Bose–Hubbard model on the hexagonal close-packed lattice at filling 1

Each site of the infinite hexagonal close-packed lattice holds any number of bosons, n = b†b. A site has 6 in-plane bonds and 6 interlayer bonds.
H = −Σ_in-plane K_ij − ½ Σ_interlayer K_ij + Σ u_i, with K_ij = b_i†b_j + h.c. and u = 15n(n − 1).
Bound e, the lowest energy per site at mean density ⟨n⟩ = 1.

Bounds and percentage ranges are rounded outwards (lower ends down, upper ends up). Gaps and other percentages come from the printed numbers.

Anderson's bound writes H as a sum of overlapping cluster Hamiltonians h, each at least its lowest level. A chemical potential handles the density: replacing u by v = u − n shifts e by −1. Each h conserves N = Σ n, so small N can be diagonalized (levels at or near the minimum are rounded down, to certified floors). For the tail of large N, h is bounded by a sum of one-site floors, since ±K_ij ≤ n_i + n_j.
An in-plane bond has h = −K₁₂ + (1/9)(v₁ + v₂). On |1, 1⟩, |2, 0⟩ (symmetrized) it is [−2/9, −2; −2, 28/9]. For N = 0…2 the lowest levels are 0, −1.111, −1.159. For whole n the floor is (5/3)n² − (25/9)n ≥ 2n − 28/9 on each end, so h ≥ 2N − 56/9, which is at least −0.2223 from N = 3 on.
An interlayer bond has 1/2 times the h of an in-plane bond.
So e ≥ 1 + 3 × (−1.159) + 3 × (−0.5795) ≥ −4.216.

For the star of bonds around a site, let h be 0.4u − 3.81n at the centre, plus the mean of 0.37u − 3.05n − 3K over its 6 in-plane neighbours, plus the mean of 0.23u − 1.83n − 1.5K over its 6 interlayer neighbours. For N = 0…16 the lowest levels are 0, −4.3, −5.467, −6.444, −7.279, −7.995, −8.61, −9.139, −9.592, −9.974, −10.286, −10.519, −10.656, −10.6576, −10.439, −10.045, −9.519, and none is below −8.885 from there to N = 23. For whole n the floor is 6n² − 14.31n ≥ n − 9.31 on the centre, 0.925n² − (29/15)n ≥ n − 13/6 on each of 6 tips and 0.575n² − 1.13n ≥ n − 1.96 on each of 6 tips, so h ≥ N − 34.07, which is at least −10.07 from N = 24 on. The stars add up to H with u replaced by u − 8.69n, so e ≥ 8.69 − 10.6576 ≥ −1.968.

Trial states bound e from above. The best Gutzwiller product of one-site states that was found has probabilities P(0), P(1), … ≈ 0.125, 0.754, 0.118, 0.003, <0.001, … with |⟨b⟩| = 0.76. From its unrounded amplitudes, on-site energy 3.8223 and hopping −5.2237 give e ≤ −1.401. Products of clusters of 2 sites, holding 1/6 of the in-plane bonds, give −1.417. Those of 3 sites, holding 1/3 of the in-plane bonds, give −1.435. Those of 4 sites, holding 5/12 of the in-plane bonds, give −1.444.

In the table, a cluster's bonds first have equal weights within a class, each with its share of its ends. Then each u, n and bond gets its own weight. The chemical potential is optimized for every entry. Sectors up to the listed N are certified one by one, on symmetric states, which hold the lowest level by Perron–Frobenius. A 4-clique is four mutually bonded sites. An asterisk means that the tail's floor is reached, so a higher N could do better. The stars worked out above go to a higher N than their row, and prove more. Gaps from the reweighted bounds to −1.444 are relative to T = 5.22, the size of the hopping energy in the cluster product.
clusters | sites | N ≤ | states in the largest sector | e ≥ (equal) | e ≥ (reweighted) | gap | seconds
bonds | 2, 2 | 24 | 13 | −4.216 | −4.216 | 53% | 0.1
triangles | 3, 3, 3 | 6 | 16 | −3.246 | −3.240 | 34% | 0.1
4-cliques | 4 | 8 | 41 | −2.790 | −2.773 | 25% | 0.09
stars | 13 | 22 | 103823 | −2.343* | −1.975* | 10% | 140

For the stars, leaving the weights of n or of u unoptimized gives −1.980 or −2.103. With all weights free, also making equivalent sites agree on every P(n) up to n = 4 gives −1.952. Thus −1.952 ≤ e ≤ −1.444, and the Gutzwiller bound is too high by 0.82% to 11% of T.

With the hopping scaled by s, using reweighted 4-cliques:
s | e ≥ | Gutzwiller e ≤ | its largest |⟨b⟩|
1/4 | −0.131 | 0.000 | 0
1/2 | −0.602 | 0.000 | 0
3/4 | −1.492 | −0.318 | 0.59
5/4 | −4.338 | −2.849 | 0.83
3/2 | −6.086 | −4.497 | 0.87
2 | −9.897 | −8.129 | 0.92
As e is concave in s, the true hopping energy at s = 1 is at least (−9.897 + 1.444)/1 = −8.453 and at most (−1.444 + 0.131)/0.75 < −1.750.